A particle in a polyiamond of 46 triangles

·· ·· ·· ·· ▲A ·· ·· ·· ·· ·· ▲B ·· ··
·· ·· ▼C ▲D ▼E ▲F ▼G ▲H ▼I ▲J ▼K ·· ··
▲L ·· ▲M ▼N ▲O ▼P ▲Q ▼R ▲S ▼T ▲U ▼V ··
▼W ▲X ▼Y ▲Z ▼a ▲b ▼c ▲d ▼e ▲f ▼g ▲h ▼i
·· ▼j ▲k ▼l ▲m ·· ▲n ▼o ▲p ▼q ·· ·· ··
·· ▲r ▼s ·· ▼t ·· ·· ·· ·· ·· ·· ·· ··

These equilateral triangles of side 1 are joined along their common edges. Bound the lowest eigenvalue λ₁ of the continuum −∇² with hard walls. Where is the particle?

Bounds are rounded outwards (lower ones down, upper ones up), and the tabulated levels μ are rounded down. Gaps come from the printed bounds.

The area is 23√3/2, so Faber–Krahn gives λ₁ ≥ 0.9121. Along the three lattice directions, chord lengths ℓ are at most (7, 5, 5) in d; (5, 5, 5) in F and P; (7, 5, 4) in e. Each chord costs at least π²/ℓ², |∇ψ|² is 2/3 of the three squared derivatives' sum, and no triangle, listed or not, has a smaller Σ1/ℓ² than the first, so λ₁ ≥ (2π²/3)(1/49 + 1/25 + 1/25) ≥ 0.6606.

Crouzeix–Raviart functions are linear on each triangle and match only at edge midpoints. Their lowest level μ obeys μu = 16u − 4s, where s sums u over the other edges of an edge's two triangles. By Collatz–Wielandt, the largest s/u for any positive u on the 54 inner edges bounds μ from below:

edge | u | s | s/u ≤
AE | 24 | 39 + 49 = 88 | 3.667
BK | 7 | 25 | 3.572
CD | 23 | 39 + 44 = 83 | 3.609
DE | 39 | 24 + 23 + 44 + 49 = 140 | 3.590
DN | 44 | 23 + 39 + 36 + 61 = 159 | 3.614
EF | 49 | 24 + 39 + 45 + 71 = 179 | 3.654
FG | 45 | 49 + 71 + 43 = 163 | 3.623
FP | 71 | 49 + 45 + 78 + 88 = 260 | 3.662
GH | 43 | 45 + 40 + 71 = 156 | 3.628
HI | 40 | 43 + 71 + 32 = 146 | 3.650
HR | 71 | 43 + 40 + 90 + 87 = 260 | 3.662
IJ | 32 | 40 + 25 + 51 = 116 | 3.625
JK | 25 | 7 + 32 + 51 = 90 | 3.600
JT | 51 | 32 + 25 + 75 + 53 = 185 | 3.628
LW | 3 | 11 | 3.667
MN | 36 | 44 + 27 + 61 = 132 | 3.667
MY | 27 | 36 + 24 + 37 = 97 | 3.593
NO | 61 | 44 + 36 + 78 + 65 = 223 | 3.656
OP | 78 | 71 + 61 + 65 + 88 = 285 | 3.654
Oa | 65 | 61 + 78 + 50 + 47 = 236 | 3.631
PQ | 88 | 71 + 78 + 90 + 84 = 323 | 3.671
QR | 90 | 71 + 88 + 84 + 87 = 330 | 3.667
Qc | 84 | 88 + 90 + 56 + 74 = 308 | 3.667
RS | 87 | 71 + 90 + 75 + 83 = 319 | 3.667
ST | 75 | 51 + 87 + 83 + 53 = 274 | 3.654
Se | 83 | 87 + 75 + 76 + 66 = 304 | 3.663
TU | 53 | 51 + 75 + 26 + 42 = 194 | 3.661
UV | 26 | 53 + 42 = 95 | 3.654
Ug | 42 | 53 + 26 + 47 + 27 = 153 | 3.643
WX | 11 | 3 + 24 + 13 = 40 | 3.637
XY | 24 | 27 + 11 + 13 + 37 = 88 | 3.667
Xj | 13 | 11 + 24 + 12 = 47 | 3.616
YZ | 37 | 27 + 24 + 50 + 34 = 135 | 3.649
Za | 50 | 65 + 37 + 34 + 47 = 183 | 3.660
Zl | 34 | 37 + 50 + 20 + 17 = 124 | 3.648
ab | 47 | 65 + 50 + 56 = 171 | 3.639
bc | 56 | 84 + 47 + 74 = 205 | 3.661
cd | 74 | 84 + 56 + 76 + 54 = 270 | 3.649
de | 76 | 83 + 74 + 54 + 66 = 277 | 3.645
do | 54 | 74 + 76 + 22 + 26 = 198 | 3.667
ef | 66 | 83 + 76 + 47 + 36 = 242 | 3.667
fg | 47 | 42 + 66 + 36 + 27 = 171 | 3.639
fq | 36 | 66 + 47 + 17 = 130 | 3.612
gh | 27 | 42 + 47 + 8 = 97 | 3.593
hi | 8 | 27 | 3.375
jk | 12 | 13 + 20 + 10 = 43 | 3.584
kl | 20 | 34 + 12 + 10 + 17 = 73 | 3.650
ks | 10 | 12 + 20 + 3 = 35 | 3.500
lm | 17 | 34 + 20 + 5 = 59 | 3.471
mt | 5 | 17 | 3.400
no | 22 | 54 + 26 = 80 | 3.637
op | 26 | 54 + 22 + 17 = 93 | 3.577
pq | 17 | 36 + 26 = 62 | 3.648
rs | 3 | 10 | 3.334

So μ ≥ 16 − 4×323/88 = 29/22, from PQ. Liu's bound 1/λ₁ ≤ 1/μ + (0.1893h)² allows for what such functions miss on triangles of side h. With h = 1 it gives λ₁ ≥ 1.258. From above, take a continuous piecewise linear ψ with these values on the lattice with h = 1/2, where dots lie on the wall:

                     ·                       ·
                   ·   ·                   ·   ·
         ·   ·   ·   3   ·   ·   ·   ·   ·   0   ·
           ·   2   6   8   9   9   8   6   3   ·
     ·       ·   7  11  14  16  15  13   8   ·   ·   ·
   ·   ·   ·   6  11  15  18  19  18  14   8   3   ·
 ·   0   ·   4   8  12  15  17  18  16  12   6   ·   ·   ·
   ·   1   3   5   7   8  10  12  14  12   7   2   0   ·
     ·   1   3   3   ·   ·   ·   8   9   6   ·   ·   ·
       ·   1   2   1   ·   ·   2   4   3   ·
         ·   1   ·   0   ·   ·   ·   ·   ·
       ·   0   ·   ·   ·
     ·   ·   ·       ·

With Σψ² = 5643 and Σψψ′ = 15130 over neighbouring pairs, λ₁ ≤ 32(16929 − 15130)/(16929 + 15130) ≤ 1.796. On finer meshes, the same two methods give:

h | edges | μ | lower | upper | gap/upper | time
1/2 | 246 | 1.5451 | 1.524 | 1.783 | 15% | 20 ms
1/4 | 1044 | 1.6059 | 1.600 | 1.696 | 5.7% | 30 ms
1/8 | 4296 | 1.630 | 1.628 | 1.666 | 2.3% | 90 ms
1/16 | 17424 | 1.6399 | 1.639 | 1.655 | 0.97% | 0.9 s (also bounding λ₂ to λ₅)

Given λ₂ ≥ 2.76 from the last mesh, Lehmann–Goerisch with 4953 quartic functions narrows this to 1.646743 ≤ λ₁ ≤ 1.646824.

From the largest down, the probabilities in the best trial state, and in brackets those of the Crouzeix–Raviart eigenvector at h = 1 (both uncertified), are Q 11.0% (9.4%), R 10.1% (8.5%), S 8.8% (8.2%), P 8.5% (7.5%), e 7.2% (6.8%), c 6.5% (6.3%), O 5.8% (5.3%), d 5.1% (5.7%), H 4.2% (3.4%), F 4.0% (3.7%), T 3.9% (4.4%), a 3.3% (3.3%) and the other 34 together 21.6% (27.5%).